Temple and Schur bounds for Ni₃Fe as a centred triangle

Sites 1, 3, 4 are Ni²⁺ (s = 1); site 2 is Fe³⁺ (s = 5/2). H = Σ J Sᵢ·Sⱼ over 6 bonds (model values, cm⁻¹):
J = 40 on 1–2
J = 35 on 2–3
J = 30 on 2–4
J = 12 on 1–3
J = 8 on 1–4
J = −8 on 3–4
Bound E(S), the lowest energy of total spin S, and find the ground state's spin.

Bounds are rounded outwards (lower ones down, upper ones up), and the squared elements w and the terms of Schur's sum are rounded up. Errors and differences come from the printed numbers.

With S(…) summing spins, H is H₀ = −8 S₃·S₄ + 8 S₁·S(3,4) + 35 S(1,3,4)·S₂ plus V = 5 S₁·S₂ + 4 S₁·S₃ − 5 S₂·S₄. If S(3,4) and S(1,3,4) have spins a and b, H₀ has Kambe's levels ε = −8 a(a+1) − 13.5 b(b+1) + 17.5 S(S+1) − 145.125. Piece by piece,
  4 S₁·S(2,3) ≥ −4×1×(7/2 + 1) = −18
  S₁·S₂ ≥ −1×(5/2 + 1) = −3.5
  −5 S₂·S₄ ≥ −5×(5/2)×1 = −12.5
Pairs in several pieces get their full J: 4 + 1 = 5 on 1–2. So V ≥ −18 − 3.5 − 12.5 = −34.

By Weyl, a sector's nth level is at least its nth ε − 34; ρ is this bound for n = 2. Its first Kambe state has ⟨H⟩ = η ≥ E, where each bond of V adds J × projection factors × the dot product of the groups it joins. V's squared elements w to other states follow from 6j symbols, and only nonzero ones are listed. Temple gives E ≥ η − Σw/(ρ − η) if η < ρ. The Schur complement gives E ≥ L if L < ρ and Σ w/(ε − 34 − L) ≤ η − L.

S = 1/2, 3 multiplets: (a, b) = (2, 3) at ε = −342, (2, 2) at −261, (1, 2) at −229.
  η = −342 + 5×(1/3)×(−10) + 4×(1/2)×2 − 5×(1/3)×(−10) = −338, and ρ = −295.
  To (2, 2) at −261: w = (2×5 + 5)²×7/72 = 21.875
  To (1, 2) at −229: w = 5²×7/24 < 7.292
  Temple: E ≥ −338 − 29.167/43 ≥ −338.679.
  Schur: L = −338.599 works, as 21.875/43.599 + 7.292/75.599 ≤ 0.5018 + 0.0965 = 0.5983 ≤ 0.599.

S = 3/2, 6 multiplets: (a, b) = (2, 3) at ε = −289.5, (2, 2) at −208.5, (1, 2) at −176.5, (2, 1) at −154.5, …
  η = −289.5 + 5×(1/3)×(−17/2) + 4×(1/2)×2 − 5×(1/3)×(−17/2) = −285.5, and ρ = −242.5.
  To (2, 2) at −208.5: w = (2×5 + 5)²×16/45 = 80
  To (1, 2) at −176.5: w = 5²×16/15 < 26.67
  Temple: E ≥ −285.5 − 106.67/43 ≥ −287.981.
  Schur: L = −287.619 works, as 80/45.119 + 26.67/77.119 ≤ 1.7731 + 0.3459 = 2.119 ≤ 2.119.

Diagonalization certifies −338.3360 ≤ E(1/2) ≤ −338.3359. Errors from that upper end, relative to η − E ≈ −338 + 338.3359 = 0.3359, with Schur and Ritz keeping the lowest Kambe states exactly:
  Weyl: ≥ −376 (11213%)
  Temple: ≥ −338.679 (102%)
  1 state: ≥ −338.599 (78%), ≤ −338 (100%)
  2 states: ≥ −338.364 (8.4%), ≤ −338.260 (23%)
With the true second level, about −254.10, in place of ρ, Temple's formula would give −338 − 29.167/83.9 ≈ −338.348, an error of 3.6%.

For other spins Weyl gives E(5/2) ≥ −236 from (2, 3), E(7/2) ≥ −113.5 from (2, 3), E(9/2) ≥ 44 from (2, 3), and no less for the rest. So S = 1/2 is lowest, by between −287.619 + 338.3359 = 50.7169 and −285.5 + 338.336 = 52.836 cm⁻¹.